Bound states of a network with six attractive vertices and one lead

The wires are AC, AD, CH, EG, FH, FI, GJ, IK, JK of length 1; AB, BI, CF, DE of length 2. A half-infinite lead starts at A. A continuous ψ has the energy ∫ψ′² + Σαψ(vertex)², with α = −1 at A, D, E, F, H and J; α = 2 at B, C, G, I and K. Count the levels λ = −κ² below the continuum, and bound them.

Bounds on λ and κ are rounded outwards (lower ones down, upper ones up), and for the supersolution κ coth κℓ is rounded down and κ/sinh κℓ up. Percentages and factors come from the printed bounds, and are rounded up.

For given vertex values, named after the vertices, the least energy is approached with ψ linear on the wires and nearly constant on the leads:

3A²/2 + 3B² + 9C²/2 + D²/2 + E²/2 + 3F²/2 + 4G² + H² + 9I²/2 + J² + 4K² − AB − 2AC − 2AD − BI − CF − 2CH − DE − 2EG − 2FH − 2FI − 2GJ − 2IK − 2JK
= 3(B − A/6 − I/6)² + (1/2)(D − 2A − E)² + 4(G − E/4 − J/4)² − (1/4)(E + 4A + J)² + (H − C − F)² + (7/2)(C − 2A/7 − 3F/7)² − (1/7)(F + 3A + 7I)² + (53/12)(A + 35I/53 + 12J/53)² + (503/53)(I − 35J/503 − 53K/503)² + (366/503)(J − 269K/183)² + (425/183)K².

With two negative squares, there are exactly two negative levels.

Cutting every wire at its midpoint lowers all levels, and forcing ψ = 0 at a vertex's neighbours raises the lowest. Either way, each attractive vertex is left at the centre of a star, whose κ solves one equation.

vertex | cut star | pinned star
A | κ[1 + 2 tanh(κ/2) + tanh(κ)] = 1, κ ≤ 0.509 | unbound: Σ1/ℓ = 5/2 ≥ 1
D, E | κ[tanh(κ/2) + tanh(κ)] = 1, κ ≤ 0.888 | unbound: Σ1/ℓ = 3/2 ≥ 1
F | κ[2 tanh(κ/2) + tanh(κ)] = 1, κ ≤ 0.745 | unbound: Σ1/ℓ = 5/2 ≥ 1
H, J | κ[2 tanh(κ/2)] = 1, κ ≤ 1.044 | unbound: Σ1/ℓ = 2 ≥ 1

So λ₁ ≥ −1.09. No pinned star binds, though the network does.

For given vertex values, the least energy plus κ²∫ψ² is a quadratic form. Its matrix Q has the diagonal α + κ×(leads) + Σκ coth κℓ and the off-diagonals −κ/sinh κℓ. At κ = 0.56, (κ coth κℓ, κ/sinh κℓ) is (1.102, 0.950) for ℓ = 1; (0.693, 0.409) for ℓ = 2. Rounded down and applied to (27, 4, 11, 56, 46, 16, 14, 22, 5, 15, 5), Q gives

A: 2.457×27 − 0.409×4 − 0.950×(11 + 56) = 1.053
B: 3.386×4 − 0.409×(27 + 5) = 0.456
C: 4.897×11 − 0.950×(27 + 22) − 0.409×16 = 0.773
D: 0.795×56 − 0.950×27 − 0.409×46 = 0.056
E: 0.795×46 − 0.409×56 − 0.950×14 = 0.366
F: 1.897×16 − 0.409×11 − 0.950×(22 + 5) = 0.203
G: 4.204×14 − 0.950×(46 + 15) = 0.906
H: 1.204×22 − 0.950×(11 + 16) = 0.838
I: 4.897×5 − 0.409×4 − 0.950×(16 + 5) = 2.899
J: 1.204×15 − 0.950×(14 + 5) = 0.01
K: 4.204×5 − 0.950×(5 + 15) = 2.02

Such a positive vector with no negative row (a supersolution) makes Q positive semidefinite, so λ₁ ≥ −0.3136. In general Q has one negative pivot for each level below −κ². Take the pivots from A to K.

At κ = 0.55 they are 2.43, 3.30, 4.51, 0.374, 0.333, 1.84, 1.47, 0.283, 3.09, 0.356, 0.468, and at 0.549 the negative one is K's −0.099, so −0.3025 ≤ λ₁ ≤ −0.3014.
At κ = 0.323 they are 1.96, 3.02, 4.13, 0.028, −7.20, 1.59, 4.19, 0.125, 0.384, 0.129, 0.878, and at 0.322 the negative ones are E's −7.6 and K's −9.4, so −0.10433 ≤ λ₂ ≤ −0.10368.

Against those upper bounds, κ² of the deepest cut stars overstates the binding energies by at most a factor of 3.7 and a factor of 11, and the supersolution, with κ set just above the numerical ground state's, overstates the first by at most 4.1%.